Anticommuting sets for a compass model in a field on an infinite chain of corner-sharing squares

Each site has a spin ½ with Pauli matrices X, Y, Z, and a string is a product of these. H is the sum of h over all shifts of the site numbers by multiples of 3. Enclose the ground-state energy per cell, e₀, for
  (a) h = −3Z₁Z₂ − 3Y₁Y₃ − 3X₂X₄ − 3X₃X₄ − X₁ − X₂ − X₃ − Z₁ − Z₂ − Z₃
  (b) h = −2X₁X₂ − 2Z₁Z₃ + 3X₂X₄ + 3Y₃Y₄ − X₁ − X₂ − X₃ − 2Z₁ − 2Z₂ − 2Z₃
  (c) h = −Y₁Y₂ − X₁X₃ − 2Z₂Z₄ − X₃X₄ − 2X₁ − X₂ − X₃ − Z₁ − Z₂ − 2Z₃

Bounds are rounded outwards (lower ones down, upper ones up). Percentages come from the rounded numbers as printed.

(a) Giving each term its own lowest eigenvalue, e₀ ≥ −18. After averaging the state over shifts, a string and its shifts have the same mean. These terms anticommute:
  Z₁Z₂ with Y₁Y₃, X₂X₄, X₁, X₂
  Y₁Y₃ with X₃X₄, X₁, X₃, Z₁, Z₃
  X₂X₄ with Z₂, Z₄Z₅, Y₄Y₆, Z₄
  X₃X₄ with Z₃, Z₄Z₅, Y₄Y₆, Z₄
  X₁ with Z₁
  X₂ with Z₂
  X₃ with Z₃
A sum Σ aP of mutually anticommuting strings squares to Σ a², so it is at least −√(Σ a²). Splitting the terms into such groups,
  −X₂ − Z₂ ≥ −√(1 + 1) = −√2
  −X₃ − Z₃ ≥ −√(1 + 1) = −√2
  −3X₂X₄ − Z₄ ≥ −√(9 + 1) = −√10
  −3X₃X₄ − 3Z₄Z₅ − 3Y₄Y₆ ≥ −√(9 + 9 + 9) = −3√3
  −X₁ ≥ −1
and e₀ ≥ −1 − 2√2 − 3√3 − √10 ≥ −12.1869.

Putting a = ⟨P⟩ gives Σ⟨P⟩² ≤ 1 on any such set. These inequalities can be added with weights, even where the sets overlap. The weighted sets
  2 × {X₂, Z₂}
  2 × {Z₁Z₂, Y₁Y₃, X₁}
  2 × {Y₁Y₃, X₃, Z₃}
  1 × {X₂X₄, Z₂}
  1 × {Y₁Y₃, X₃X₄, Z₃}
  5 × {X₂X₄, Z₄Z₅, Y₄Y₆}
  2 × {X₃X₄, Z₄Z₅, Y₄Y₆}
  3 × {X₃X₄, Y₄Y₆, Z₄}
add up to 9⟨Z₁Z₂⟩² + 15⟨Y₁Y₃⟩² + 6⟨X₂X₄⟩² + 6⟨X₃X₄⟩² + 2⟨X₁⟩² + 2⟨X₂⟩² + 2⟨X₃⟩² + 3⟨Z₁⟩² + 3⟨Z₂⟩² + 3⟨Z₃⟩² ≤ 18. By Cauchy–Schwarz, with each squared coupling divided by its coefficient in that sum,
  ⟨h⟩² ≤ 18·(9/9 + 9/15 + 9/6 + 9/6 + 1/2 + 1/2 + 1/2 + 1/3 + 1/3 + 1/3) = 639/5,
so e₀ ≥ −11.3049.

For an upper bound, take the state (unnormalized, with Z = 1 on ↑), repeated every three sites:
  6|↑↑↑⟩ + 6|↑↑↓⟩ + 3|↑↓↑⟩ + 3|↑↓↓⟩ + 5|↓↑↑⟩ + 2|↓↑↓⟩ + 4|↓↓↑⟩ + 2|↓↓↓⟩ on sites 1, 2 and 3, with ⟨X₁⟩ = ⟨X₂⟩ = 120/139, ⟨Z₁⟩ = 41/139, ⟨Z₂⟩ = 63/139, ⟨X₃⟩ = 126/139, ⟨Z₃⟩ = 33/139, ⟨Y₁Y₃⟩ = 48/139, ⟨Z₁Z₂⟩ = 45/139
A term's mean is the product of its parts' means in the blocks. This gives ⟨h⟩ = −3·(45/139) − 3·(48/139) − 3·(120/139)·(120/139) − 3·(126/139)·(120/139) − 120/139 − 120/139 − 126/139 − 41/139 − 63/139 − 33/139 ≤ −10.2095.

Hence −11.3049 ≤ e₀ ≤ −10.2095, a gap of 11% of the trial energy's depth below the spectrum's mean (at 0). A ring of 12 sites gives −10.299 (uncertified).

(b) Term by term, e₀ ≥ −19. These terms anticommute:
  X₁X₂ with Z₁Z₃, Z₁, Z₂
  Z₁Z₃ with Y₃Y₄, X₁, X₃
  X₂X₄ with Y₃Y₄, Z₂, Z₄Z₆, Z₄
  Y₃Y₄ with X₃, Z₃, X₄X₅, Z₄Z₆, X₄, Z₄
  X₁ with Z₁
  X₂ with Z₂
  X₃ with Z₃
Grouping the terms,
  −2Z₁ − 2X₁X₂ ≥ −√(4 + 4) = −2√2
  −X₂ − 2Z₂ ≥ −√(1 + 4) = −√5
  −X₃ − 2Z₃ ≥ −√(1 + 4) = −√5
  3X₂X₄ + 3Y₃Y₄ − 2Z₄Z₆ ≥ −√(9 + 9 + 4) = −√22
  −X₁ ≥ −1
and e₀ ≥ −1 − 2√2 − 2√5 − √22 ≥ −12.9910.

The weighted sets
  3 × {X₂, Z₂}
  3 × {X₁X₂, Z₂}
  7 × {X₂X₄, Y₃Y₄, Z₄}
  5 × {Y₃Y₄, X₃, Z₃}
  2 × {X₂X₄, Y₃Y₄, Z₄Z₆}
  3 × {Y₃Y₄, X₄X₅, Z₄Z₆}
  3 × {Y₃Y₄, Z₄Z₆, X₄}
add up to 6⟨X₁X₂⟩² + 8⟨Z₁Z₃⟩² + 9⟨X₂X₄⟩² + 20⟨Y₃Y₄⟩² + 3⟨X₁⟩² + 3⟨X₂⟩² + 5⟨X₃⟩² + 7⟨Z₁⟩² + 6⟨Z₂⟩² + 5⟨Z₃⟩² ≤ 26. By Cauchy–Schwarz,
  ⟨h⟩² ≤ 26·(4/6 + 4/8 + 9/9 + 9/20 + 1/3 + 1/3 + 1/5 + 4/7 + 4/6 + 4/5) = 10049/70,
so e₀ ≥ −11.9816.

For an upper bound, take the state, repeated every three sites:
  5|↑↑↑⟩ + |↑↓↑⟩ + |↑↓↓⟩ + |↓↑↑⟩ − |↓↑↓⟩ on sites 2, 3 and 4, with ⟨X₂⟩ = ⟨X₃⟩ = 10/29, ⟨Z₂⟩ = ⟨Z₃⟩ = ⟨Z₄⟩ = 25/29, ⟨X₄⟩ = 0, ⟨X₂X₄⟩ = ⟨Y₃Y₄⟩ = −10/29
This gives ⟨h⟩ = −2·(25/29)·(25/29) + 3·(−10/29) + 3·(−10/29) − 10/29 − 10/29 − 2·(25/29) − 2·(25/29) − 2·(25/29) = −7920/841 ≤ −9.4173.

Hence −11.9816 ≤ e₀ ≤ −9.4173, a gap of 27% of the trial energy's depth below the spectrum's mean (at 0). A ring of 12 sites gives −9.919.

(c) Term by term, e₀ ≥ −13. These terms anticommute:
  Y₁Y₂ with X₁X₃, Z₂Z₄, X₁, X₂, Z₁, Z₂
  X₁X₃ with Z₁, Z₃
  Z₂Z₄ with X₃X₄, X₂, Y₄Y₅, X₄X₆, X₄
  X₃X₄ with Z₃, Y₄Y₅, Z₄
  X₁ with Z₁
  X₂ with Z₂
  X₃ with Z₃
Grouping the terms,
  −Z₁ − X₁X₃ ≥ −√(1 + 1) = −√2
  −X₂ − Z₂ ≥ −√(1 + 1) = −√2
  −2Z₃ − X₃X₄ ≥ −√(4 + 1) = −√5
  −2X₄ − 2Z₂Z₄ − Y₄Y₅ ≥ −√(4 + 4 + 1) = −3
  −X₃ ≥ −1
and e₀ ≥ −4 − 2√2 − √5 ≥ −9.0645.

The weighted sets
  1 × {Y₁Y₂, X₁, Z₁}
  1 × {Y₁Y₂, X₂, Z₂}
  1 × {X₃, Z₃}
  1 × {X₁X₃, Z₃}
  1 × {Z₂Z₄, X₃X₄, Y₄Y₅}
  1 × {Z₂Z₄, Y₄Y₅, X₄}
add up to 4⟨Y₁Y₂⟩² + ⟨X₁X₃⟩² + 2⟨Z₂Z₄⟩² + ⟨X₃X₄⟩² + 2⟨X₁⟩² + ⟨X₂⟩² + ⟨X₃⟩² + ⟨Z₁⟩² + ⟨Z₂⟩² + 2⟨Z₃⟩² ≤ 6. By Cauchy–Schwarz,
  ⟨h⟩² ≤ 6·(1/4 + 1 + 4/2 + 1 + 4/2 + 1 + 1 + 1 + 1 + 4/2) = 147/2,
so e₀ ≥ −7√6/2 ≥ −8.5733.

For an upper bound, take these blocks side by side, repeated every three sites:
  4|↑↑⟩ + 2|↑↓⟩ + |↓↑⟩ + |↓↓⟩ on sites 2 and 4, with ⟨X₂⟩ = ⟨Z₄⟩ = ⟨Z₂Z₄⟩ = 6/11, ⟨Y₂⟩ = ⟨Y₄⟩ = 0, ⟨Z₂⟩ = ⟨X₄⟩ = 9/11
  2|↑⟩ + |↓⟩ on site 3, with ⟨X₃⟩ = 4/5, ⟨Z₃⟩ = 3/5
This gives ⟨h⟩ = −(9/11)·(4/5) − 2·(6/11) − (4/5)·(9/11) − 2·(9/11) − 6/11 − 4/5 − 6/11 − 9/11 − 2·(3/5) = −437/55 ≤ −7.9454.

Hence −8.5733 ≤ e₀ ≤ −7.9454, a gap of 7.9% of the trial energy's depth below the spectrum's mean (at 0). A ring of 12 sites gives −8.047.